Local-energy lower bounds in the Pᵉ sector of (p̄, μ⁻, ⁷Li)

Particle 1 is an antiproton of mass 8.88, 2 is a muon of mass 1, and 3 is a ⁷Li nucleus of mass 61.84, idealized as nonrelativistic point charges in continuous space. With ħ, e and the muon's mass set to 1,
H = p₁²/17.76 + p₂²/2 + p₃²/123.68 − 3/r₁ − 3/r₂ + 1/r₁₂,
where r₁ and r₂ are measured from particle 3 and p₃ = −p₁ − p₂.
The Pᵉ sector has L = 1 and even parity. It has no s orbitals, so its continuum starts at E∞ = −8.73559954…, the 2p energy of (p̄, ⁷Li), whose reduced mass is about 7.765. Bound the bottom E₁ of its spectrum from below without knowing any higher level, with gaps relative to the binding energy B = E∞ − E₁.

Bounds and the final range are rounded outwards (lower ends down, upper ends up). Gaps come from the printed numbers.

Barta's inequality. Every function of the sector with L_z = 1 is A times a function of r₁, r₂, r₁₂, with wⱼ = xⱼ + iyⱼ and A = w₁z₂ − z₁w₂. Take φ = N exp(−S) with N = A, which needn't be normalizable. Writing ψ = φf gives ⟨H⟩ = ∫ |φ|² Σᵢ|∇ᵢf|²/(2mᵢ) + ⟨Hφ/φ⟩, so E₁ is at least the infimum of the local energy Hφ/φ = V + Σᵢ(ΔᵢS − |∇ᵢS|² + 2∇ᵢS·∇ᵢN/N)/(2mᵢ), as the kinetic energy annihilates N. The poles of the potential V cancel if S's slope in each distance is exactly that pair's reduced mass times its attraction, divided by 1 plus the order of N's zero where that pair meets, here 7.7649774 × 3/2, (1546/1571) × 3/2 and −(222/247) × 1/2. That gives S₀ ≈ 11.6475r₁ + 1.47613r₂ − 0.449393r₁₂ and, with θᵢ the angle at particle i,
Hφ/φ ≈ −9.96 + 0.59 cos θ₁ + 0.66 cos θ₂ − 0.28 cos θ₃.
This is least on a straight line, since a stationary triangle would need all three cosines' coefficients to share a strict sign. With particle 1, 2 or 3 in the middle it is −10.17, −10.31 or −8.43, so E₁ ≥ −10.31. Dropping the repulsion and p₃² gives −11.115, which is worse. From above, 111 Hylleraas terms give E₁ ≤ −9.231688, which sets the scale B ≈ 0.4961.

Cubic corrections. Take S = S₀ + P/(ℓ² + r₁² + r₂²) with ℓ = 0.3, where the cubic P leaves those slopes unchanged wherever two particles meet. Hφ/φ is concave in P, so the best P solves a convex problem. Its terms were dropped one at a time, always the one least missed on a sample of triangles. The table admits them in the reverse order, and gives the best bound so far:
term added | E₁ ≥ | gap/B
r₂² | −10.31 | 2.2
r₁³ | −10.25 | 2.1
r₂(r₁² − r₁₂²) | −9.848 | 1.2
r₂³ | −9.503 | 0.55
r₁₂³ | −9.439 | 0.42
r₁(r₂² − r₁₂²) | −9.438 | 0.42
[r₁r₂(r₁ + r₂ − r₁₂) + r₁₂(r₁² + r₂²)/2] | −9.3119 | 0.16
r₁² | −9.2988 | 0.14
r₁₂² | −9.2822 | 0.10
r₁₂(r₁² − r₂²) | −9.279 | 0.095
With all the terms, ℓ = 0.7 gives −9.2778, ℓ = 2 gives −9.344 and ℓ = 6 gives −9.499.

Certificates. Clearing denominators turns Hφ/φ − E into a polynomial of degree 11, and its Bernstein coefficients are checked to be nonnegative on boxes of size and shape that cover all triangles, however large. With P's coefficients rounded, which can cost a little,
P = 0.75r₂² − r₁³ − 0.36r₂(r₁² − r₁₂²) proves E₁ ≥ −9.858;
P = 0.056r₂² − 0.81r₁³ − 0.23r₂³ − 0.3r₂(r₁² − r₁₂²) proves E₁ ≥ −9.515;
P = 0.405r₁² + 0.2r₂² − 1.07r₁³ − 0.45r₂³ − 0.217r₁₂³ − 0.171r₁(r₂² − r₁₂²) − 0.539r₂(r₁² − r₁₂²) + 0.31[r₁r₂(r₁ + r₂ − r₁₂) + r₁₂(r₁² + r₂²)/2] proves E₁ ≥ −9.2994. On a few triangles, the local energy of S₀ compares as follows with that for the last P, whose three parts use the unrounded slopes:
r₁, r₂, r₁₂ | Hφ/φ for S₀ | S's three slopes | V | terms linear in S | quadratic term | Hφ/φ
0.1, 0.2, 0.2 | −9.297 | 11.9, 1.66, −0.267 | −40.000 | 44.135 | −10.100 | −5.965
0.1, 0.2, 0.3 | −8.424 | 11.9, 1.83, −0.322 | −41.667 | 46.611 | −9.470 | −4.526
0.1, 0.5, 0.6 | −8.424 | 11.7, 1.31, −0.0655 | −34.333 | 34.697 | −9.224 | −8.860
0.2, 0.1, 0.1 | −10.307 | 11.7, 1.56, −0.359 | −35.000 | 38.414 | −10.469 | −7.055
0.2, 1, 1 | −9.274 | 11.6, 1.01, 0.0768 | −17.000 | 17.023 | −9.259 | −9.236
0.3, 0.4, 0.5 | −9.071 | 11.2, 1.45, −0.139 | −15.500 | 15.737 | −8.944 | −8.707
0.4, 0.5, 0.1 | −10.159 | 11.2, 1.30, −0.324 | −3.500 | 5.378 | −9.198 | −7.320
0.5, 0.2, 0.4 | −9.798 | 10.8, 1.64, −0.280 | −18.500 | 20.205 | −8.876 | −7.171

What holds the cubic bound down at ℓ = 0.3. The dual optimum (uncertified) is a distribution over the triangles where Hφ/φ is least. Each row merges nearby triangles and shows the heaviest:
weight | r₁, r₂, r₁₂
39% | 0.219, 0.861, 0.931
26% | 0.01, 2.16, 2.15 (flat)
24% | infinitely large, as ≈ 0 : 1.00 : 1.00 (flat)
11% | infinitely large, as 1.00 : 0.92 : 0.08 (flat)
< 1% | all others

Higher degrees. Take S = S₀ + P/(ℓ² + r₁² + r₂²)ⁿ, with P of degree 2n + 1 and ℓ from a coarse scan:
n | coefficients | ℓ | E₁ ≥ | gap/B | seconds
1 | 10 | 0.7 | −9.2778 | 0.093 | 2
2 | 40 | 0.5 | −9.23338 | 0.0034 | 20
3 | 98 | 0.7 | −9.232028 | 6.9e-4 | 100
So −9.232028 ≤ E₁ ≤ −9.231688. The binding energy lies between 0.496088 and 0.496429.